The dipole moment μ_z of HSC⁺ from energy bounds alone

HSC⁺ lies in the yz plane, with z pointing from S to C and H on the +y side. It has S–H = 1.41 Å, S–C = 1.62 Å and ∠HSC = 77°. Ĥ is the Coulomb Hamiltonian of 8 electrons (14 more are frozen) in 8 orbitals: 7a′² 8a′² 9a′² 2a″² of Hartree–Fock (RHF) in cc-pVDZ, and the 4 virtual combinations closest to the STO-3G space. Its rounded integrals define a finite-basis problem, not the continuum one. Energies are in mEh, with totals counted from E(RHF) = −435.526 Eh. The Fock levels are 7a′ −1022 (50% on S), 8a′ −880 (61% on S), 9a′ −766 (73% on C), 2a″ −752 (74% on S), 10a′ −174 (91% on C), 3a″ −169 (74% on C), 11a′ −2 (49% on S) and 12a′ 210 (51% on S). Percentages are uncertified weights of orbitals on atoms and, below, of vectors in excitations i → a of the RHF determinant (only the largest are listed).

ψ is the lowest of 924 ¹A′ states (in Cs), and A is the dipole moment μ_z, Σqz over all charges q, about the centre of nuclear charge (in D). Operators are projected on these states. Enclose ⟨A⟩ in ψ from the concavity of the lowest energy of Ĥ + λA, using a sharp floor under the second level and these trial states, found anew at each λ in fixed orbitals: Ritz vectors in the Hartree–Fock determinant's Krylov spaces. Bounds are rounded outwards. Widths are taken from the printed bounds; other table entries, intermediate steps and diagnostics use unrounded values.

As exceptions, the worked example's bounds on ⟨A⟩, its δ, each λ* and ratios quoted in the text come from the printed numbers. The Ritz bound U is rounded up, and Temple's L down.

Shell by shell, RHF gives 7.885 (frozen electrons) − 2×0.401 (7a′) + 2×0.820 (8a′) − 2×4.434 (9a′) − 2×0.076 (2a″) ≈ −0.30. A's spectrum lies between A₋ = −34.8 and A₊ = 24.4. With ψ as a trial state, the lowest ¹A′ level of Ĥ + λ(A + 0.3) obeys E₀(λ) ≤ E₀(0) + λ(⟨A⟩ + 0.3). So ⟨A⟩ is enclosed by a Ritz bound U ≥ E₀(0) and Temple's L = E − σ²/(β − E) ≤ E₀(±λ), where E and σ are a trial state's mean energy and spread. β is the second level (at λ = 0, 92% 9a′ → 10a′) rounded down, and is proved by an untimed Cholesky factorization after lifting the lowest state. λ is in mEh per D.

Krylov 6 (6 functions) has U = −90.67. At λ = 10, L = −100.375 − 30.064²/(90 + 100.375) ≈ −105.13, so ⟨A⟩ ≥ −0.3 + (−105.13 + 90.67)/10 ≈ −1.8. At λ = −10, L = −91.351 − 30.671²/(95 + 91.351) ≈ −96.40, so ⟨A⟩ ≤ −0.3 + (−90.67 + 96.40)/10 ≈ 0.3.
λ | E | σ | β | L | ⟨A⟩
−50 | −193.86 | 83.7 | −26 | −235.64 | ≤ 2.6
−20 | −102.23 | 38.0 | 80 | −110.14 | ≤ 0.7
−10 | −91.35 | 30.7 | 95 | −96.40 | ≤ 0.3
−5 | −89.73 | 29.0 | 98 | −94.22 | ≤ 0.5
−2 | −89.99 | 28.6 | 99 | −94.33 | ≤ 1.6
0 | −90.68 | 28.6 | 99 | −95.00 | –
2 | −91.78 | 28.7 | 98 | −96.13 | ≥ −3.1
5 | −94.22 | 29.1 | 96 | −98.67 | ≥ −1.9
10 | −100.37 | 30.1 | 90 | −105.13 | ≥ −1.8
20 | −120.50 | 32.7 | 69 | −126.13 | ≥ −2.1
50 | −242.65 | 46.5 | −74 | −255.46 | ≥ −3.6

Summed over excited states, the uncertified curvature −E₀″(0) is χ = 2×1.05²/288 (62% 2a″ → 3a″) + 2×1.48²/394 (40% 9a′ 2a″ → 10a′ 3a″) + 2×2.10²/629 (29% 9a′ → 12a′) + 2×1.91²/682 (13% 9a′² 2a″ → 10a′² 3a″) + … ≈ 0.105. If the uncertainty δ = U − L(0) = 4.33 and χ stayed constant, ±λ would give a width of 2δ/λ + χλ, which is least, 1.9, at λ* = √(8.66/0.105) ≈ 9.1. Of the actual 2.1, rounding aside, about 52% comes from curvature, 41% from the errors of L and the rest from the error of U. Upper bounds E cannot replace L: doing so at λ = ±0.1 would claim [−0.7541, −0.7438], and miss the true −0.7569.

For each trial space, trying round λ in a range set by λ*, the excitation gap and A's spread, and with the width in units of 0.459, the distance from RHF's −0.298 to the uncertified true −0.757:
trial | dimension | ms each | δ | λ* | best λ tried | lower | upper | width
RHF | 1 | <0.1 | 1100 | 140 | ±20 | A₋ | A₊ | 130
Krylov 2 | 2 | 0.8 | 150 | 53 | ±20 | −10 | 13 | 50
Krylov 4 | 4 | 1 | 25 | 22 | ±20 | −3.4 | 2.4 | 13
Krylov 6 | 6 | 2 | 4.3 | 9.1 | ±10 | −1.8 | 0.3 | 4.6
Krylov 8 | 8 | 3 | 0.90 | 4.1 | ±5 | −1.20 | −0.31 | 1.9
Krylov 12 | 12 | 4 | 0.029 | 0.74 | ±1 | −0.84 | −0.67 | 0.37
Krylov 16 | 16 | 5 | 0.0011 | 0.14 | ±0.2 | −0.774 | −0.740 | 0.074

From Krylov 6 to Krylov 16, δ shrinks 3900-fold and the width 62-fold. The RHF value, −0.2979, is first excluded by Krylov 8, and Krylov 16 proves that correlation in this space lowers ⟨A⟩ by 0.442 to 0.477 D. ⟨A⟩ is negative, as Krylov 8 is the first to prove. Of the uncertified shift, −0.459, changes of occupation (chiefly 8a′ −0.037, 9a′ −0.061, 2a″ −0.059, 10a′ +0.057 and 3a″ +0.076) supply −0.310. The other −0.149 is off-diagonal, A_pq times the density matrix, with its largest terms from 2a″–3a″ (2×3.19×(−0.0788) ≈ −0.50), 9a′–12a′ (2×2.75×0.0547 ≈ 0.30) and 7a′–9a′ (2×3.95×0.0177 ≈ 0.14).

Varying ∠HSC, with new orbitals, Krylov 16 gives:
∠HSC | RHF value | β − U | δ | λ | lower | upper
77° | −0.3 | 190 | 0.0011 | ±0.2 | −0.774 | −0.740
90° | −0.42 | 174 | 0.0022 | ±0.2 | −0.905 | −0.860
120° | −1.09 | 168 | 0.010 | ±0.5 | −1.60 | −1.49
140° | −1.68 | 183 | 0.012 | ±0.5 | −2.09 | −1.95
160° | −2.25 | 210 | 0.0069 | ±0.2 | −2.35 | −2.23

So ⟨A⟩ falls at each step from 77° to 160°.